Casimir bounds for a Heisenberg magnet on an infinite decorated chain of four sites per cell

Site i has spin sᵢ and spin vector Sᵢ (ħ = 1). H is the sum of h over all shifts of the site numbers by multiples of 4. Enclose the ground-state energy per cell, e₀, for
  (a) h = S₁·S₂ + S₁·S₃ + S₁·S₅ + S₁·S₆ + S₃·S₄ + S₄·S₅, with spin 1/2 on sites 1 and 4; 5/2 on sites 2 and 3
  (b) h = 2S₁·S₂ + S₁·S₃ + 2S₁·S₅ + 2S₁·S₆ + 2S₃·S₄ + S₄·S₅, with all spins 1/2
  (c) h = 3S₁·S₂ + 2S₁·S₃ + S₁·S₅ + 2S₁·S₆ + 2S₃·S₄ + S₄·S₅, with all spins 1/2

Bounds are rounded outwards (lower ones down, upper ones up). Percentages come from the rounded numbers as printed.

(a) Giving each term its own lowest eigenvalue, e₀ ≥ −17/2. Larger blocks can do better, and the addition of angular momenta solves some of them. Translates of a term count as the same term.

If the spins of two groups of sites add up to p ≥ q, the scalar product of their spin vectors is at least −q(p + 1). Allowing stars (a site with some of its neighbours), write h as the sum of the left sides in
  S₃·S₄ ≥ −(1/2)·(7/2) = −7/4
  (1/2)S₅·(S₄ + S₆ + S₇ + S₁₀) ≥ −(1/2)·(1/2)·9 = −9/4
  (1/2)S₅·(S₁ + S₄ + S₆ + S₇ + S₉ + S₁₀) ≥ −(1/2)·(1/2)·10 = −5/2
The shared terms add up: 1/2 + 1/2 = 1 for S₄·S₅, S₁·S₂, S₁·S₃, S₁·S₆; (1/2)·2 = 1 for S₁·S₅. So e₀ ≥ −13/2 = −6.5. Allowing fully connected groups gains nothing. Allowing bipartite blocks (two groups with every bond between them) gains nothing.

For an upper bound, take the state, repeated every eight sites, with
  S₂ + S₆ (spin 5) and S₁ coupled to spin 9/2 up, with scalar product −3 and ⟨S₁ᶻ⟩ = −9/22, ⟨S₂ᶻ⟩ = ⟨S₆ᶻ⟩ = 27/11
  S₄ and S₃ coupled to spin 2 up, with scalar product −7/4 and ⟨S₃ᶻ⟩ = 7/3, ⟨S₄ᶻ⟩ = −1/3
  S₇ and S₈ coupled to spin 2 up, with scalar product −7/4 and ⟨S₇ᶻ⟩ = 7/3, ⟨S₈ᶻ⟩ = −1/3
  S₅ᶻ = −1/2
In a group of sites at its largest spin p, Sᵢ acts as sᵢ/p times the group's spin, and an inner bond gives sᵢsⱼ. The moments follow from a rule: if spins p and q are coupled to total spin S with Sᶻ = S, the first has the mean z component [S(S+1) + p(p+1) − q(q+1)]/(2S + 2). A bond between separate factors of the state gives ⟨Sᵢᶻ⟩⟨Sⱼᶻ⟩. Two cells give e₀ ≤ [−3/2 + (−9/22)·(7/3) + (−9/22)·(−1/2) − 3/2 − 7/4 + (−1/3)·(−1/2) + (−1/2)·(27/11) + (−1/2)·(7/3) + (−1/2)·(−9/22) + (−1/2)·(27/11) − 7/4 + (−1/3)·(−9/22)]/2 = −57/11 ≤ −5.1818.

Hence −6.5 ≤ e₀ ≤ −5.1818, a gap of 25% of the trial energy's depth below the spectrum's mean (at 0).

(b) Term by term, e₀ ≥ −15/2.

Allowing stars, write h as the sum of the left sides in
  2S₃·S₄ ≥ −2·(1/2)·(3/2) = −3/2
  S₁·(S₂ + S₆) ≥ −(1/2)·2 = −1
  S₅·(S₁ + S₄ + S₆ + S₇ + S₉ + S₁₀) ≥ −(1/2)·4 = −2
Here 1 + 1 = 2 for S₁·S₂, S₁·S₆; 1·2 = 2 for S₁·S₅. So e₀ ≥ −9/2 = −4.5.

Over all pairs of a group with total spin S, Σ Sᵢ·Sⱼ = [S(S+1) − Σ sᵢ(sᵢ+1)]/2. Allowing fully connected groups, write h as the sum of the left sides in
  S₃·(S₁ + S₄) ≥ −1
  S₄·(S₃ + S₅) ≥ −1
  2[S₁·S₅ + S₁·S₆ + S₅·S₆] ≥ 2(3/4 − 3·(3/4))/2 = −3/2
Here 1 + 1 = 2 for S₃·S₄. So e₀ ≥ −7/2 = −3.5. Allowing bipartite blocks gains nothing.

For an upper bound, take the state, repeated every four sites, with
  the singlets S₁·S₂ = S₃·S₄ = −3/4
This gives ⟨h⟩ = 2·(−3/4) + 2·(−3/4) = −3.

Hence −3.5 ≤ e₀ ≤ −3, a gap of 17% of the trial energy's depth below the spectrum's mean (at 0). A ring of 12 sites gives −3.135 (uncertified).

(c) Term by term, e₀ ≥ −33/4.

Allowing stars, write h as the sum of the left sides in
  S₁·S₂ ≥ −(1/2)·(3/2) = −3/4
  2S₃·S₄ ≥ −3/2
  S₁·(S₂ + S₃ + S₆) ≥ −(1/2)·(5/2) = −5/4
  (1/2)S₅·(S₄ + S₆ + S₇ + S₁₀) ≥ −(1/2)·(1/2)·3 = −3/4
  (1/2)S₅·(S₁ + S₄ + S₆ + S₇ + S₉ + S₁₀) ≥ −(1/2)·(1/2)·4 = −1
Here 1 + 1 + 1/2 + 1/2 = 3 for S₁·S₂; 1 + 1/2 + 1/2 = 2 for S₁·S₃, S₁·S₆; 1/2 + 1/2 = 1 for S₄·S₅; (1/2)·2 = 1 for S₁·S₅. So e₀ ≥ −21/4 = −5.25.

Allowing fully connected groups, write h as the sum of the left sides in
  2S₃·S₄ ≥ −3/2
  S₁·(S₂ + S₃) ≥ −1
  S₅·(S₄ + S₆ + S₇ + S₁₀) ≥ −(1/2)·3 = −3/2
  S₁·S₅ + S₁·S₆ + S₅·S₆ ≥ (3/4 − 3·(3/4))/2 = −3/4
Here 1 + 1 + 1 = 3 for S₁·S₂; 1 + 1 = 2 for S₁·S₃, S₁·S₆. So e₀ ≥ −19/4 = −4.75. Allowing bipartite blocks gains nothing.

For an upper bound, take the state, repeated every four sites, with
  the singlets S₁·S₂ = S₃·S₄ = −3/4
This gives ⟨h⟩ = 3·(−3/4) + 2·(−3/4) = −15/4 = −3.75.

Hence −4.75 ≤ e₀ ≤ −3.75, a gap of 27% of the trial energy's depth below the spectrum's mean (at 0). A ring of 12 sites gives −3.999.